A particle in a polyiamond of 28 triangles

·· ·· ·· ·· ·· ▼A ▲B ·· ·· ··
·· ·· ·· ·· ▼C ▲D ▼E ▲F ▼G ··
·· ·· ·· ·· ▲H ▼I ▲J ▼K ▲L ··
·· ▲M ▼N ▲O ▼P ▲Q ▼R ▲S ▼T ··
▲U ▼V ·· ▼W ·· ▼X ▲Y ▼Z ▲a ▼b

These equilateral triangles of side 1 are joined along their common edges. Bound the lowest eigenvalue λ₁ of the continuum −∇² with hard walls. Which corners limit the accuracy?

Bounds are rounded outwards (lower ones down, upper ones up), and the tabulated levels μ are rounded down. Gaps come from the printed bounds.

The area is 7√3, so Faber–Krahn gives λ₁ ≥ 1.498. Along the three lattice directions, chord lengths ℓ are at most (4, 4, 4) in R; (4, 4, 3) in D, E, F, I, J, K, P, Q, S and T; (4, 3, 3) in H, L, X and Z. Each chord costs at least π²/ℓ², |∇ψ|² is 2/3 of the three squared derivatives' sum, and no triangle, listed or not, has a smaller Σ1/ℓ² than the first, so λ₁ ≥ (2π²/3)(1/16 + 1/16 + 1/16) ≥ 1.233.

Crouzeix–Raviart functions are linear on each triangle and match only at edge midpoints. Their lowest level μ obeys μu = 16u − 4s, where s sums u over the other edges of an edge's two triangles. By Collatz–Wielandt, the largest s/u for any positive u on the 31 inner edges bounds μ from below:

edge | u | s | s/u ≤
AB | 8 | 26 | 3.250
BE | 26 | 8 + 41 + 40 = 89 | 3.424
CD | 26 | 41 + 50 = 91 | 3.500
DE | 41 | 26 + 26 + 50 + 40 = 142 | 3.464
DI | 50 | 26 + 41 + 43 + 64 = 174 | 3.480
EF | 40 | 26 + 41 + 25 + 47 = 139 | 3.475
FG | 25 | 40 + 47 = 87 | 3.480
FK | 47 | 40 + 25 + 62 + 37 = 164 | 3.490
HI | 43 | 50 + 35 + 64 = 149 | 3.466
HP | 35 | 43 + 31 + 46 = 120 | 3.429
IJ | 64 | 50 + 43 + 62 + 69 = 224 | 3.500
JK | 62 | 47 + 64 + 69 + 37 = 217 | 3.500
JR | 69 | 64 + 62 + 59 + 56 = 241 | 3.493
KL | 37 | 47 + 62 + 20 = 129 | 3.487
LT | 20 | 37 + 32 = 69 | 3.450
MN | 5 | 2 + 14 = 16 | 3.200
MV | 2 | 5 + 1 = 6 | 3.000
NO | 14 | 5 + 31 + 13 = 49 | 3.500
OP | 31 | 35 + 14 + 13 + 46 = 108 | 3.484
OW | 13 | 14 + 31 = 45 | 3.462
PQ | 46 | 35 + 31 + 59 + 35 = 160 | 3.479
QR | 59 | 69 + 46 + 35 + 56 = 206 | 3.492
QX | 35 | 46 + 59 + 16 = 121 | 3.458
RS | 56 | 69 + 59 + 32 + 36 = 196 | 3.500
ST | 32 | 20 + 56 + 36 = 112 | 3.500
SZ | 36 | 56 + 32 + 20 + 18 = 126 | 3.500
UV | 1 | 2 | 2.000
XY | 16 | 35 + 20 = 55 | 3.438
YZ | 20 | 36 + 16 + 18 = 70 | 3.500
Za | 18 | 36 + 20 + 6 = 62 | 3.445
ab | 6 | 18 | 3.000

So μ ≥ 16 − 4×7/2 = 2, from CD, IJ, JK, NO, RS, ST, SZ and YZ. Liu's bound 1/λ₁ ≤ 1/μ + (0.1893h)² allows for what such functions miss on triangles of side h. With h = 1 it gives λ₁ ≥ 1.866. From above, take a continuous piecewise linear ψ with these values on the lattice with h = 1/2, where dots lie on the wall:

                     ·   ·   ·
                       ·   1   ·
                 ·   ·   ·   3   ·   ·   ·
                   ·   3   7   7   3   ·
                     ·  10  13  10   ·
                   ·  10  17  17  10   ·
         ·   ·   ·   8  16  19  15   7   ·
       ·   0   1   4  10  16  16   9   ·
     ·   0   ·   1   ·   9  12   9   ·   ·   ·
   ·   0   ·   ·   ·   ·   5   6   3   1   ·
 ·   ·   ·       ·       ·   ·   ·   ·   ·

With Σψ² = 3316 and Σψψ′ = 8395 over neighbouring pairs, λ₁ ≤ 32(9948 − 8395)/(9948 + 8395) ≤ 2.710. On finer meshes, the same two methods give:

h | edges | μ | lower | upper | gap/upper | time
1/2 | 146 | 2.3168 | 2.269 | 2.700 | 16% | 7 ms
1/4 | 628 | 2.412 | 2.399 | 2.548 | 5.8% | 10 ms
1/8 | 2600 | 2.448 | 2.444 | 2.499 | 2.2% | 40 ms
1/16 | 10576 | 2.462 | 2.461 | 2.482 | 0.85% | 0.6 s (also bounding λ₂ to λ₅)

The finest mesh also proves λ₂ ≥ ρ = 5.04. For a normalized trial state u of energy Λ < ρ and a field σ with div σ = −Λu, let η² = ∫|σ − ∇u|². Lehmann–Goerisch gives 1/λ₁ ≤ 1/Λ + ρη²/(Λ²(ρ − Λ)).

degree | triangles | η² | lower | upper Λ | gap/upper | time
2 | 112 | 0.036 | 2.427 | 2.4971 | 2.8% | 20 ms
4 | 112 | 0.0085 | 2.459 | 2.4765 | 0.71% | 20 ms
2 | 280, graded | 0.0055 | 2.465 | 2.4761 | 0.45% | 20 ms
4 | 448, graded | 4.2×10⁻⁵ | 2.471110 | 2.471193 | 0.0034% | 90 ms

At a corner of angle θ, ψ grows as r to the power 180°/θ. With degree 4 and no grading, the small triangles that touch singular corners hold these shares of η²:

corner shared by | angle | exponent | share
OPQWX | 300° | 3/5 | 35.0%
STZab | 300° | 3/5 | 26.3%
ABCDE | 300° | 3/5 | 15.5%
CDHI | 240° | 3/4 | 8.3%
FGKL | 240° | 3/4 | 7.7%
BEFG | 240° | 3/4 | 3.4%
HNOP | 240° | 3/4 | 2.8%
MNOVW | 300° | 3/5 | 0.6%
the other six together | – | – | 0.2%

The rest of the mesh holds 0.2%.